Building the Kantorovich potential of four electrons on 10 sites of a triangular lattice

A finite lattice model has four electrons, at most two per site. Along two unit vectors at 60°, the sites are A (1,0), B (2,0), C (3,0), D (4,0), E (1,1), F (2,1), G (3,1), H (4,1), J (5,1), K (0,2):

  A B C D
   E F G H J
  K

The Coulomb pair energy 120/r is rounded to w = 120, 69, 60, 45, 40, 35, 33, 30, 26 at squared distances r² = 1, 3, 4, 7, 9, 12, 13, 16, 21. A pair on one site has w = 180. The mean occupations are ρ = A 0.4, B 0.45, C 0.5, D 0.5, E 0.3, F 0.35, G 0.4, H 0.4, J 0.45, K 0.25. A plan is a mixture of configurations (lists of occupied sites) with these means, and V is the least mean repulsion of any plan. No quantum state with these occupations has less.

The pair energies are
    A   B   C   D   E   F   G   H   J   K
A 180 120  60  40 120  69  45  33  26  69
B     180 120  60 120 120  69  45  33  60
C         180 120  69 120 120  69  45  45
D             180  45  69 120 120  69  35
E                 180 120  60  40  30 120
F                     180 120  60  40  69
G                         180 120  60  45
H                             180 120  33
J                                 180  26
K                                     180

Given any potential u on the sites, call a configuration's repulsion minus its sum of u its net energy. If c is the lowest of the 615 net energies, averaging gives V ≥ c + Σ u_i ρ_i. Start from the Hartree potential Σ_j w_ij ρ_j, rounded: u = A 296, B 372, C 398, D 366, E 339, F 382, G 387, H 343, J 265, K 243. The lowest is ACFH, with c = 411 − 296 − 398 − 382 − 343 = −1008, so V ≥ −1008 + 1375.2 = 367.2.

If every lowest configuration has at most k electrons in a set S, but ρ(S) > k, raising u on S by δ gains δ(ρ(S) − k), until a fuller configuration ties. Each step scans many sets for an S with a large gain. It lists the configurations that are lowest, then one that ties with them soonest and its present net energy. A site written twice counts double, and is raised by 2δ.
1. S = ABDGHJK has ρ = 2.85 but gets 2 from ACFH. ADFH has 3 there, at 391 − 296 − 366 − 382 − 343 = −996, so δ = 12. Now u = (308, 384, 398, 378, 339, 382, 399, 355, 277, 255), c = −1032, V ≥ 377.4.
2. S = BEK has ρ = 1 but gets none from ACFH, ADFH, ADFJ. BDFJ has 1 there, at 391 − 384 − 378 − 382 − 277 = −1030, so δ = 2. Now u = (308, 386, 398, 378, 341, 382, 399, 355, 277, 257), c = −1032, V ≥ 379.4.
3. S = CDHJK has ρ = 2.1 but gets 2 from ACFH, ADFH, ADFJ, BDFJ. BCHK has 3 there, at 372 − 386 − 398 − 355 − 257 = −1024, so δ = 8. Now u = (308, 386, 406, 386, 341, 382, 399, 363, 285, 265), c = −1048, V ≥ 380.2.
4. S = ABEG has ρ = 1.55 but gets 1 from ACFH, ADFH, ADFJ, BCHK, BDFJ. BDGK has 2 there, at 389 − 386 − 386 − 399 − 265 = −1047, so δ = 1. Now u = (309, 387, 406, 386, 342, 382, 400, 363, 285, 265), c = −1049, V ≥ 380.75.
5. S = ABGHJ has ρ = 2.1 but gets 2 from ACFH, ADFH, ADFJ, BCHK, BDFJ, BDGK, CEGJ. BDGJ has 3 there, at 411 − 387 − 386 − 400 − 285 = −1047, so δ = 2. Now u = (311, 389, 406, 386, 342, 382, 402, 365, 287, 265), c = −1053, V ≥ 380.95.
6. S = ABE has ρ = 1.15 but gets 1 from ACFH, ADFH, ADFJ, BCHK, BDFJ, BDGJ, BDGK, CEGJ. BDEH has 2 there, at 430 − 389 − 386 − 342 − 365 = −1052, so δ = 1. Now u = (312, 390, 406, 386, 343, 382, 402, 365, 287, 265), c = −1054, V ≥ 381.1.
7. S = AABEGHJK has ρ = 3.05 but gets at most 3 from ACFH, ADFH, ADFJ, BCHK, BDEH, BDFJ, BDGJ, BDGK, CEGJ. ACGJ has 4 there, at 356 − 312 − 406 − 402 − 287 = −1051, so δ = 3. Now u = (318, 393, 406, 386, 346, 382, 405, 368, 290, 268), c = −1063, V ≥ 381.25.

No set is short now, yet the lowest configurations still can't be mixed into ρ. Maximizing over all potentials at once, a linear program, gives u = (318, 396, 419, 396, 346, 382, 402, 362, 287, 265), c = −1070 and V ≥ 381.4. Its lowest configurations do yield a plan, which attains that bound:
probability | configuration | repulsion | sum of u
0.15 | ACFH | 60 + 69 + 33 + 120 + 69 + 60 = 411 | 1481
0.15 | ADFJ | 40 + 69 + 26 + 69 + 69 + 40 = 313 | 1383
0.15 | BDEH | 60 + 120 + 45 + 45 + 120 + 40 = 430 | 1500
0.15 | BDGK | 60 + 69 + 60 + 120 + 35 + 45 = 389 | 1459
0.15 | CEGJ | 69 + 120 + 45 + 60 + 30 + 60 = 384 | 1454
0.1 | ACGJ | 60 + 45 + 26 + 120 + 45 + 60 = 356 | 1426
0.1 | BCHK | 120 + 45 + 60 + 69 + 45 + 33 = 372 | 1442
0.05 | BDFJ | 60 + 120 + 33 + 69 + 69 + 40 = 391 | 1461
Hence V = 0.15·411 + 0.15·313 + 0.15·430 + 0.15·389 + 0.15·384 + 0.1·356 + 0.1·372 + 0.05·391 = 381.4, which is 306.41 below the mean field, ½Σ_ij w_ij ρ_i ρ_j = 687.81. Relative to that 306.41, the gap was 4.6% initially, 0.65% after step 2, 0.21% after step 4, 0.098% after step 6 and 0.049% after step 7.

A state with this density exceeds V by its mean net energy above c. The next configurations are BDEJ (2 above), ADFH (3 above), BDEG (4 above), BDHK (4 above), BDFH (8 above) and BDJK (9 above). So any state with this density, quantum or classical, whose repulsion is at most 381.6 has at least 90% of its probability on the ten lowest ones.